A lower bound worked in full for H₂GeAsH, (4e, 4o)

The model geometry is planar Cs, with these bond lengths in Å: Ge–As 2.23; Ge–H1 1.54; Ge–H2 1.54; As–H3 1.53. Angles: H1–Ge–As 122°, H2–Ge–As 127°, H3–As–Ge 90°. Dihedral: H1–Ge–As–H3 180°. H is the Coulomb Hamiltonian of 4 electrons in the 4 natural orbitals of a ¹A′ CASSCF/cc-pVDZ solution, with 32 inner orbitals (24 a′, 8 a″) kept full.

Orbitals (Cs labels; main atomic weights):
1 (a′): σ(As–H3); As 4p 49%, H3 1s 48%
2 (a″): π(Ge–As); As 4p 59%, Ge 4p 40%
3 (a″): π*(Ge–As); Ge 4p 59%, As 4p 40%
4 (a′): σ*(As–H3); H3 1s 47%, As 4p 42%

With E_pq = Σ_σ a†_pσ a_qσ, and leaving out the constant energy of the nuclei and inner orbitals, H = Σ h_pq E_pq + ½ Σ (pq|rs)(E_pq E_rs − δ_qr E_ps). The integrals below, rounded to whole millihartrees (mEh), define this finite model, whose lower bounds say nothing about the continuum. Those not related to them by permutation symmetry are zero.
h₁₁ = −1541, h₂₂ = −1141, h₃₃ = −944, h₄₄ = −991, h₁₄ = 47, h₂₃ = 152
(11|11) = 506, (22|22) = 306, (33|33) = 296, (44|44) = 520, (11|22) = 273, (11|33) = 253, (11|44) = 496, (22|33) = 291, (22|44) = 277, (33|44) = 258
(12|12) = 9, (13|13) = 7, (14|14) = 136, (23|23) = 83, (24|24) = 11, (34|34) = 9
(11|14) = −99, (11|23) = −64, (12|13) = −7, (12|24) = 7, (12|34) = −6, (13|24) = −6, (13|34) = 6, (14|22) = 29, (14|23) = −14, (14|33) = 27, (14|44) = −110, (22|23) = −25, (23|33) = −4, (23|44) = −68, (24|34) = −9

Enclose its lowest singlet energy E by a trial state and a certificate short enough to check.

Energy bounds are rounded outwards (lower ones down, upper ones up), and floors on eigenvalues and the certificate's constant are rounded down. Gaps come from the printed energies.

The determinant Φ with occupations |2200⟩ has E₀ = 2h₁₁ + 2h₂₂ + (11|11) + (22|22) + 4(11|22) − 2(12|12) = −3478. These orthogonal functions have its spin:
E₃₂²Φ/2, with coupling to Φ (23|23) = 83, lies −2h₂₂ + 2h₃₃ − (22|22) + (33|33) − 4(11|22) + 4(11|33) + 2(12|12) − 2(13|13) = 308 above it
E₄₁²Φ/2, with coupling to Φ (14|14) = 136, lies −2h₁₁ + 2h₄₄ − (11|11) + (44|44) − 4(11|22) + 4(22|44) + 2(12|12) − 2(24|24) = 1126 above it
E₃₁²E₄₂²Φ/4, with coupling to Φ 0
On Φ and these, H − E₀ has the lower triangle [0; 83, 308; 136, 0, 1126; 0, 136, 83, 1438]. The coefficients 1, −0.25, −0.12, 0.03 give E ≤ −3478 − 40.019/1.0778 ≤ −3515.13. Full CI, which is numerically exact, gives E ≤ −3515.774, so the correlation energy E₀ − E is 37.774 mEh.

On 4 electrons, H is a sum over pairs of K = (h + h′)/3 + v, where h and h′ act on the pair's two electrons and v is their repulsion. A singlet has on average 3 singlet and 3 triplet pairs. Each costs at least K's lowest eigenvalue for its spin (the D condition). The normalized pair 11 has 2×(−1541)/3 + 506 = −521.3, and 12 has (−1541 − 1141)/3 + 273 ± 9. Here are K's blocks, as rounded lower triangles, each with a floor on its eigenvalues that was proved by exact elimination.
Singlet 11, 14, 22, 23, 33, 44: [−521.3; −117.9, −212.0; 9.0, 9.9, −454.7; −9.9, −12.0, 36.3, −321.0; 7.0, 8.5, 83.0, 66.0, −333.3; 136.0, −133.4, 11.0, −12.7, 9.0, −140.7] ≥ −582.4
Singlet 12, 13, 24, 34: [−612.0; −20.3, −568.3; 51.7, −20.0, −422.7; −20.0, 48.7, −26.3, −378.0] ≥ −629.0
Triplet 12, 13, 24, 34: [−630.0; −6.3, −582.3; −37.7, 8.0, −444.7; 8.0, −36.7, −8.3, −396.0] ≥ −637.9
Triplet 14: −484.0
Triplet 23: −487.0
So E ≥ −3×629.0 − 3×637.9 = −3800.7, a gap of 754% of the correlation energy.

Holes give the Q condition. The full shell has the Fock elements F₁₁ = −1541 + 506 + 2×273 − 9 + 2×253 − 7 + 2×496 − 136 = 857, F₂₂ = −1141 + 306 + 2×273 − 9 + 2×291 − 83 + 2×277 − 11 = 744, F₃₃ = −944 + 296 + 2×253 − 7 + 2×291 − 83 + 2×258 − 9 = 857, F₄₄ = −991 + 520 + 2×496 − 136 + 2×277 − 11 + 2×258 − 9 = 1435, F₁₄ = −63 and F₂₃ = −125, and the energy tr(h + F) = −724. Its 4 holes have −F for h and the same repulsion, and form 3 singlet and 3 triplet pairs.
Singlet 11, 14, 22, 23, 33, 44: [−65.3; −110.3, −132.0; 9.0, 9.9, −190.0; −9.9, −12.0, 23.6, −159.7; 7.0, 8.5, 83.0, 53.3, −275.3; 136.0, −125.9, 11.0, −12.7, 9.0, −436.7] ≥ −504.6
Singlet 12, 13, 24, 34: [−251.7; −29.3, −311.3; 57.0, −20.0, −438.3; −20.0, 54.0, −35.3, −497.0] ≥ −522.3
Triplet 12, 13, 24, 34: [−269.7; −15.3, −325.3; −43.0, 8.0, −460.3; 8.0, −42.0, −17.3, −515.0] ≥ −527.6
Triplet 14: −404.0
Triplet 23: at least −325.7
So E ≥ −724 − 3×522.3 − 3×527.6 = −3873.7, a gap of 948%.

Subtracting squares first does better. Let γ_pq = ⟨E_pq⟩ and Γ_pq,rs = Σ_στ ⟨a†_pσ a†_qτ a_sτ a_rσ⟩ = Γ_qp,sr = Γ_rs,pq in a real state, so that ⟨H⟩ = Σ h_pq γ_pq + ½ Σ (pr|qs) Γ_pq,rs. ‖B‖² is ⟨B†B⟩ summed over any spin components, P†_pq = a†_p↑a†_q↓ + a†_q↑a†_p↓ (one term if p = q), and σ_pq = a†_p σ a_q with Pauli's matrices.
s₁ = ‖P†₁₄ − 0.99P†₁₁ − 0.12P†₄₄‖² = 2.9945 − 1.9801γ₁₁ − 1.0144γ₄₄ + 2.22γ₁₄ + 0.49005Γ₁₁,₁₁ + Γ₁₄,₁₄ + Γ₁₄,₄₁ + 0.0072Γ₄₄,₄₄ − 1.98Γ₁₁,₁₄ + 0.1188Γ₁₁,₄₄ − 0.24Γ₁₄,₄₄
s₂ = ‖P†₂₂ + 0.45P†₂₃ + 0.26P†₃₃‖² = 1.4726 − 1.2025γ₂₂ − 0.2701γ₃₃ − 1.134γ₂₃ + 0.5Γ₂₂,₂₂ + 0.2025Γ₂₃,₂₃ + 0.2025Γ₂₃,₃₂ + 0.0338Γ₃₃,₃₃ + 0.9Γ₂₂,₂₃ + 0.26Γ₂₂,₃₃ + 0.234Γ₂₃,₃₃
s₃ = ‖σ₁₄ − 0.12σ₄₁ − 0.04σ₂₃ + 0.03σ₃₂‖² = 0.0432γ₁₁ + 0.0027γ₂₂ + 0.0048γ₃₃ + 3γ₄₄ − 2.0288Γ₁₄,₁₄ − 1.0144Γ₁₄,₄₁ − 0.005Γ₂₃,₂₃ − 0.0025Γ₂₃,₃₂ + 0.72Γ₁₁,₄₄ − 0.1392Γ₁₂,₃₄ − 0.0696Γ₁₂,₄₃ + 0.1744Γ₁₃,₂₄ + 0.0872Γ₁₃,₄₂ + 0.0072Γ₂₂,₃₃
s₄ = ‖P†₁₁ + 0.12P†₄₄ + 0.1P†₂₂ + 0.07P†₃₃‖² = 1.0293 − γ₁₁ − 0.01γ₂₂ − 0.0049γ₃₃ − 0.0144γ₄₄ + 0.5Γ₁₁,₁₁ + 0.005Γ₂₂,₂₂ + 0.00245Γ₃₃,₃₃ + 0.0072Γ₄₄,₄₄ + 0.1Γ₁₁,₂₂ + 0.07Γ₁₁,₃₃ + 0.12Γ₁₁,₄₄ + 0.007Γ₂₂,₃₃ + 0.012Γ₂₂,₄₄ + 0.0084Γ₃₃,₄₄
s₅ = ‖P†₁₄ + 0.19P†₂₂‖² = 2.0361 − γ₁₁ − 0.0361γ₂₂ − γ₄₄ + Γ₁₄,₁₄ + Γ₁₄,₄₁ + 0.01805Γ₂₂,₂₂ + 0.38Γ₁₄,₂₂
s₆ = ‖E₁₄ − 0.2E₂₃ + 0.13E₄₁ − 0.1E₃₂‖² = 0.0169γ₁₁ + 0.01γ₂₂ + 0.04γ₃₃ + γ₄₄ + 1.0169Γ₁₄,₄₁ + 0.05Γ₂₃,₃₂ + 0.26Γ₁₁,₄₄ − 0.252Γ₁₂,₄₃ − 0.426Γ₁₃,₄₂ + 0.04Γ₂₂,₃₃
s₇ = ‖E₂₄ − 0.84E₃₄ + 0.51E₂₁‖² = 0.2601γ₁₁ + 1.7056γ₄₄ + 1.02γ₁₄ + 0.2601Γ₁₂,₂₁ + Γ₂₄,₄₂ + 0.7056Γ₃₄,₄₃ + 1.02Γ₁₂,₂₄ − 0.8568Γ₁₃,₂₄ − 1.68Γ₂₄,₄₃
s₈ = ‖E₁₃ − 0.85E₁₂ + 0.56E₄₃‖² = 0.7225γ₂₂ + 1.3136γ₃₃ − 1.7γ₂₃ + 0.7225Γ₁₂,₂₁ + Γ₁₃,₃₁ + 0.3136Γ₃₄,₄₃ − 1.7Γ₁₂,₃₁ − 0.952Γ₁₃,₂₄ + 1.12Γ₁₃,₃₄
s₉ = ‖σ₂₃ − 0.26σ₃₂ + 0.05σ₁₄ + 0.01σ₄₁‖² = 0.0003γ₁₁ + 0.2028γ₂₂ + 3γ₃₃ + 0.0075γ₄₄ − 0.0052Γ₁₄,₁₄ − 0.0026Γ₁₄,₄₁ − 2.1352Γ₂₃,₂₃ − 1.0676Γ₂₃,₃₂ − 0.003Γ₁₁,₄₄ + 0.012Γ₁₂,₃₄ + 0.006Γ₁₂,₄₃ − 0.1896Γ₁₃,₂₄ − 0.0948Γ₁₃,₄₂ + 1.56Γ₂₂,₃₃
s₁₀ = ‖P†₂₂ + 0.25P†₃₃ − 0.12P†₁₁ + 0.03P†₄₄‖² = 1.0778 − 0.0144γ₁₁ − γ₂₂ − 0.0625γ₃₃ − 0.0009γ₄₄ + 0.0072Γ₁₁,₁₁ + 0.5Γ₂₂,₂₂ + 0.03125Γ₃₃,₃₃ + 0.00045Γ₄₄,₄₄ − 0.12Γ₁₁,₂₂ − 0.03Γ₁₁,₃₃ − 0.0036Γ₁₁,₄₄ + 0.25Γ₂₂,₃₃ + 0.03Γ₂₂,₄₄ + 0.0075Γ₃₃,₄₄

In ⟨H⟩ − 113.4s₁ − 58.8s₂ − 87s₃ − 80s₄ − 55.3s₅ − 85s₆ − 13.7s₇ − 8s₈ − 24s₉ − 3s₁₀, these coefficients change:
constant: −2.9945×113.4 − 1.4726×58.8 − 1.0293×80 − 2.0361×55.3 − 1.0778×3 ≥ −624.34
γ₁₁: −1541 + 1.9801×113.4 − 0.0432×87 + 80 + 55.3 − 0.0169×85 − 0.2601×13.7 − 0.0003×24 + 0.0144×3 ≈ −1189.88
γ₂₂: −1141 + 1.2025×58.8 − 0.0027×87 + 0.01×80 + 0.0361×55.3 − 0.01×85 − 0.7225×8 − 0.2028×24 + 3 ≈ −1076.23
γ₃₃: −944 + 0.2701×58.8 − 0.0048×87 + 0.0049×80 − 0.04×85 − 1.3136×8 − 3×24 + 0.0625×3 ≈ −1013.87
γ₄₄: −991 + 1.0144×113.4 − 3×87 + 0.0144×80 + 55.3 − 85 − 1.7056×13.7 − 0.0075×24 + 0.0009×3 ≈ −1189.06
γ₁₄: 94 − 2.22×113.4 − 1.02×13.7 ≈ −171.72
γ₂₃: 304 + 1.134×58.8 + 1.7×8 ≈ 384.28
Γ₁₁,₁₁: 253 − 0.49005×113.4 − 0.5×80 − 0.0072×3 ≈ 157.41
Γ₁₂,₂₁: 9 − 0.2601×13.7 − 0.7225×8 ≈ −0.34
Γ₁₃,₃₁: 7 − 8 = −1
Γ₁₄,₁₄: 496 − 113.4 + 2.0288×87 − 55.3 + 0.0052×24 ≈ 503.93
Γ₁₄,₄₁: 136 − 113.4 + 1.0144×87 − 55.3 − 1.0169×85 + 0.0026×24 ≈ −30.82
Γ₂₂,₂₂: 153 − 0.5×58.8 − 0.005×80 − 0.01805×55.3 − 0.5×3 ≈ 120.7
Γ₂₃,₂₃: 291 − 0.2025×58.8 + 0.005×87 + 2.1352×24 ≈ 330.77
Γ₂₃,₃₂: 83 − 0.2025×58.8 + 0.0025×87 − 0.05×85 + 1.0676×24 ≈ 92.68
Γ₂₄,₄₂: 11 − 13.7 = −2.7
Γ₃₃,₃₃: 148 − 0.0338×58.8 − 0.00245×80 − 0.03125×3 ≈ 145.72
Γ₃₄,₄₃: 9 − 0.7056×13.7 − 0.3136×8 ≈ −3.18
Γ₄₄,₄₄: 260 − 0.0072×113.4 − 0.0072×80 − 0.00045×3 ≈ 258.61
Γ₁₁,₁₄: −198 + 1.98×113.4 ≈ 26.53
Γ₁₁,₂₂: 9 − 0.1×80 + 0.12×3 = 1.36
Γ₁₁,₃₃: 7 − 0.07×80 + 0.03×3 = 1.49
Γ₁₁,₄₄: 136 − 0.1188×113.4 − 0.72×87 − 0.12×80 − 0.26×85 + 0.003×24 + 0.0036×3 ≈ 28.27
Γ₁₂,₂₄: 14 − 1.02×13.7 ≈ 0.03
Γ₁₂,₃₁: −14 + 1.7×8 = −0.4
Γ₁₂,₃₄: −12 + 0.1392×87 − 0.012×24 ≈ −0.18
Γ₁₂,₄₃: −28 + 0.0696×87 + 0.252×85 − 0.006×24 ≈ −0.67
Γ₁₃,₂₄: −12 − 0.1744×87 + 0.8568×13.7 + 0.952×8 + 0.1896×24 ≈ −3.27
Γ₁₃,₃₄: 12 − 1.12×8 = 3.04
Γ₁₃,₄₂: −28 − 0.0872×87 + 0.426×85 + 0.0948×24 ≈ 2.9
Γ₁₄,₂₂: 14 − 0.38×55.3 ≈ −7.01
Γ₁₄,₄₄: −220 + 0.24×113.4 ≈ −192.78
Γ₂₂,₂₃: −50 − 0.9×58.8 = −102.92
Γ₂₂,₃₃: 83 − 0.26×58.8 − 0.0072×87 − 0.007×80 − 0.04×85 − 1.56×24 − 0.25×3 ≈ 24.94
Γ₂₂,₄₄: 11 − 0.012×80 − 0.03×3 = 9.95
Γ₂₃,₃₃: −8 − 0.234×58.8 ≈ −21.76
Γ₂₄,₄₃: −18 + 1.68×13.7 ≈ 5.02
Γ₃₃,₄₄: 9 − 0.0084×80 − 0.0075×3 ≈ 8.31
Sharing each, unrounded, among its equal moments gives new integrals, and a new K.
Singlet 11, 14, 22, 23, 33, 44: [−478.44; −21.71, −319.87; 1.36, −4.96, −476.08; −9.90, −12.00, 17.80, −273.24; 1.49, 8.49, 24.94, 75.19, −384.46; 28.27, −176.79, 9.95, −12.73, 8.31, −275.49] ≥ −482.86
Singlet 12, 13, 24, 34: [−482.71; −0.15, −482.58; 0.39, −0.18, −480.80; −0.42, −0.10, −1.45, −479.48] ≥ −482.87
Triplet 12, 13, 24, 34: [−482.03; 0.25, −480.58; −0.37, −3.08, −475.40; 0.25, 3.14, −6.46, −473.13] ≥ −482.12
Triplet 14: at least −258.23
Triplet 23: at least −458.61
So E ≥ −624.34 − 3×482.87 − 3×482.12 = −3519.31, a gap of 9.4%, and with the short trial state −3519.31 ≤ E ≤ −3515.13.

What each square buys, with the weights optimized afresh each time:
square | E ≥ with those up to it | E ≥ with all but it
s₁ | −3630.8 | −3628.5
s₂ | −3585.2 | −3543.9
s₃ | −3556.8 | −3543.8
s₄ | −3553.4 | −3544.2
s₅ | −3542.0 | −3535.2
s₆ | −3537.6 | −3532.9
s₇ | −3533.6 | −3524.4
s₈ | −3528.1 | −3530.2
s₉ | −3520.0 | −3528.1
s₁₀ | −3518.8 | −3520.0

A semidefinite program over all squares of aa, a†a† and a†a (DQG) certifies −3516.751 (a gap of 2.6%, in 0.01 s). Adding T1 and T2′, the sums of two squares of cubic operators whose three-electron terms cancel, gives −3515.776 (within 0.002 mEh).